Building the Kantorovich potential of three electrons on 6 sites of a simple cubic lattice

A finite lattice model has three electrons, at most one per site. The sites are A (1,1,0), B (1,0,1), C (0,1,1), D (1,1,1), E (0,1,2), F (1,1,2). The softened Coulomb pair energy 200/√(r² + 1) is rounded to w = 141, 115, 100, 89, 82 at squared distances r² = 1, 2, 3, 4, 5. The mean occupations are ρ = A 0.5, B 0.8, C 0.2, D 0.7, E 0.6, F 0.2. A plan is a mixture of configurations (lists of occupied sites) with these means, and V is the least mean repulsion of any plan. No quantum state with these occupations has less.

The pair energies are
    B   C   D   E   F
A 115 115 141  82  89
B     115 141 100 115
C         141 141 115
D             115 141
E                 141

Given any potential u on the sites, call a configuration's repulsion minus its sum of u its net energy. If c is the lowest of the 20 net energies, averaging gives V ≥ c + Σ u_i ρ_i. Start from u = 0. The lowest configuration is ABE, so V ≥ c = 115 + 82 + 100 = 297.

If every lowest configuration has at most k electrons in a set S, but ρ(S) > k, raising u on S by δ gains δ(ρ(S) − k), until a fuller configuration ties. Each step scans many sets for an S with a large gain. It lists the configurations that are lowest, then one that ties with them soonest and its present net energy.
1. S = BCD has ρ = 1.7 but gets 1 from ABE. ABC has 2 there, at 345, so δ = 48. Now u = (0, 48, 48, 48, 0, 0), c = 249, V ≥ 330.6.
2. S = ADF has ρ = 1.4 but gets 1 from ABC, ABE, BCF. ABF has 2 there, at 319 − 48 = 271, so δ = 22. Now u = (22, 48, 48, 70, 0, 22), c = 227, V ≥ 339.4.
3. S = DEF has ρ = 1.5 but gets at most 1 from ABC, ABE, ABF, ACF, BCF. BDE has 2 there, at 356 − 48 − 70 = 238, so δ = 11. Now u = (22, 48, 48, 81, 11, 33), c = 216, V ≥ 344.9.
4. S = AD has ρ = 1.2 but gets at most 1 from ABE, ABF, ACF, BCF, BDE. ADE has 2 there, at 338 − 22 − 81 − 11 = 224, so δ = 8. Now u = (30, 48, 48, 89, 11, 33), c = 208, V ≥ 346.5.
5. S = ABCD has ρ = 2.2 but gets 2 from ABE, ABF, ACF, ADE, BDE. BCD has 3 there, at 397 − 48 − 48 − 89 = 212, so δ = 4. Now u = (34, 52, 52, 93, 11, 33), c = 200, V ≥ 347.3.

The lowest configurations can now be mixed into ρ, and such a plan attains the bound:
probability | configuration | repulsion | sum of u
0.3 | BDE | 141 + 100 + 115 = 356 | 156
0.2 | ABF | 115 + 89 + 115 = 319 | 119
0.2 | ADE | 141 + 82 + 115 = 338 | 138
0.2 | BCD | 115 + 141 + 141 = 397 | 197
0.1 | ABE | 115 + 82 + 100 = 297 | 97
Hence V = 0.3·356 + 0.2·319 + 0.2·338 + 0.2·397 + 0.1·297 = 347.3, which is 83.03 below the mean field, Σ_{i<j} w_ij ρ_i ρ_j = 430.33. Relative to that 83.03, the gap was 61% initially, 20% after step 1, 2.9% after step 3 and 0.96% after step 4.

A state with this density exceeds V by its mean net energy above c. The next configurations are ABC (7 above), BCF (8 above), ADF (11 above), ABD (18 above), ACD (18 above) and BDF (19 above), which ties with one other. So any state with this density, quantum or classical, whose repulsion is at most 348 has at least 90% of its probability on the six lowest ones.